Ground state of 17 particles with the Yukawa repulsion exp(−2r)/r on an open cylinder

17 identical classical particles lie on the cylinder ρ = 1, 0 ≤ z ≤ 8 (ρ is the distance from the z axis). Each of the 136 pairs adds v = exp(−2r)/r, with r the straight-line distance. Enclose the lowest energy E₀ over all configurations.

Bounds are rounded outwards (lower ones down, upper ones up). Gaps come from the printed bounds.

The tangent in r² at r = 6.01 gives v ≥ 7.5256×10⁻⁶ − 1.8061×10⁻⁷r² (rounded outwards). All points lie in a ball of squared radius 17, so Σ_pairs r² ≤ 4913, and E₀ ≥ 0.0001. A regular 17-gon at ρ = 1 has the distances 0.367, 0.722, 1.053, 1.347, 1.596, 1.79, 1.924, 1.991. Unrounded, they give v = 1.30, 0.326, 0.116, 0.0501, 0.0257, 0.0156, 0.0111, 0.00936, so E₀ ≤ 31.6.

The best of 600 numerical descents (point group C2), with its particles grouped by place on the meridian, and with distances and energies from the unrounded positions:
particles | ρ | z | azimuths φ (°) | nearest r | Σv within
3 | 1 | 0 | 0 127 249 | 1.65 to 1.75 | 0.0553
2 | 1 | 1.48 to 1.58 | 60 191 | 1.69 to 1.83 | 0.0142
1 | 1 | 2.067 | 315 | 1.69 | 0
2 | 1 | 3.01 to 3.32 | 111 237 | 1.76 to 1.78 | 0.0148
1 | 1 | 4 | 16 | 1.78 | 0
2 | 1 | 4.68 to 4.99 | 154 280 | 1.76 to 1.78 | 0.0148
1 | 1 | 5.933 | 76 | 1.69 | 0
2 | 1 | 6.42 to 6.52 | 200 332 | 1.69 to 1.83 | 0.0142
3 | 1 | 8 | 31 143 265 | 1.65 to 1.75 | 0.0553
Pairs between rows add 0.4539. The total, verified and rounded up, gives E₀ ≤ 0.623.

Let K(x, x′) = Σ_m K_m(s, s′) cos m(φ − φ′), s being the place on the meridian. If each K_m is a positive semidefinite form in a few functions of s, then Σ_ij K, with i = j included, is a sum of squares. Subtracting it and sharing the one-body terms among the pairs gives E₀ ≥ 136 min [v − 2K(x, x′) + W(x) + W(x′)] with W = −K(x, x)/16. With functions adapted to the trial configuration above, a semidefinite program picks K at sampled positions, and the minimum is then bounded rigorously on small cells that cover all positions. Its dual, the relaxed optimum, is a pair distribution that no configuration need have. The table gives its (uncertified) particle count and mean z in zones cut midway between the rows above. Gaps are relative to 17a|v′(a)| = 1.32, with a = 1.75 the median nearest distance.
functions for m = 0, 1, … | relaxed optimum | lower bound | gap | seconds
5 3 | 2.9 at 0.01, 1.79 at 1.15, 0.91 at 1.98, 2.03 at 2.81, 1.7 at 3.98, 2.04 at 5.17, 0.4 at 5.99, 2.37 at 6.68, 2.86 at 7.99 | 0.246 | 29% | 4.2
7 5 2 | 3.38 at 0.07, 1.19 at 1.43, 1.59 at 2.09, 1.74 at 3.18, 1.29 at 4.02, 1.55 at 4.82, 1.69 at 5.88, 1.19 at 6.58, 3.38 at 7.93 | 0.442 | 14% | 4.7
10 8 6 2 | 3.22 at 0.01, 1.9 at 1.53, 1.17 at 2.27, 1.75 at 3.23, 0.92 at 4, 1.79 at 4.79, 1.16 at 5.76, 1.87 at 6.47, 3.22 at 7.99 | 0.588 | 2.7% | 5.3
13 11 10 8 5 | 3.04 at ≈0, 2.48 at 1.6, 0.25 at 2.11, 2.48 at 3.17, 0.51 at 4.01, 2.47 at 4.83, 0.28 at 5.93, 2.45 at 6.4, 3.04 at 8 | 0.607 | 1.2% | 7.8
13 12 12 12 11 9 5 | 3 at ≈0, 2.46 at 1.6, 0.31 at 2.1, 2.49 at 3.17, 0.48 at 4, 2.49 at 4.83, 0.29 at 5.9, 2.48 at 6.4, 3 at 8 | 0.611 | 0.91% | 13

Of the best kernel's gap of 0.012 (with shares from unrounded values), 30% is the trial's Σ_ij K, led by m = 1 (17%) and m = 2 (5%). Passing from sampled positions to whole cells loses 13%, and the rest is pairs above the minimum.

The number n of particles with 2.5 < z < 5.5 is 5 in the trial and 5.50 in the best kernel's relaxed optimum. Adding up the table's zones by their means would give 5.46, but the cut runs through a zone. Once n is fixed, pairs with two, one or no particles there can have separate minima. For n = 5 a new kernel gives 10 × 0.004393 + 60 × 0.004477 + 66 × 0.004525 ≥ 0.611. One more kernel is made for n = 0 to 4 together and one for n = 6 to 17 together (41 s in all), and each n takes the best bound from any kernel, the earlier ones included:
n | E, at least
0 to 2 | 0.624
3 | 0.619
4 | 0.613
5 to 6 | 0.611
7 | 0.615
8 | 0.620
9 to 17 | 0.625
Bounds above 0.623 rule out all but n = 3 to 8 for a ground state. In all, 0.611 ≤ E₀ ≤ 0.623, a gap of 0.91% against the tangent's 47%.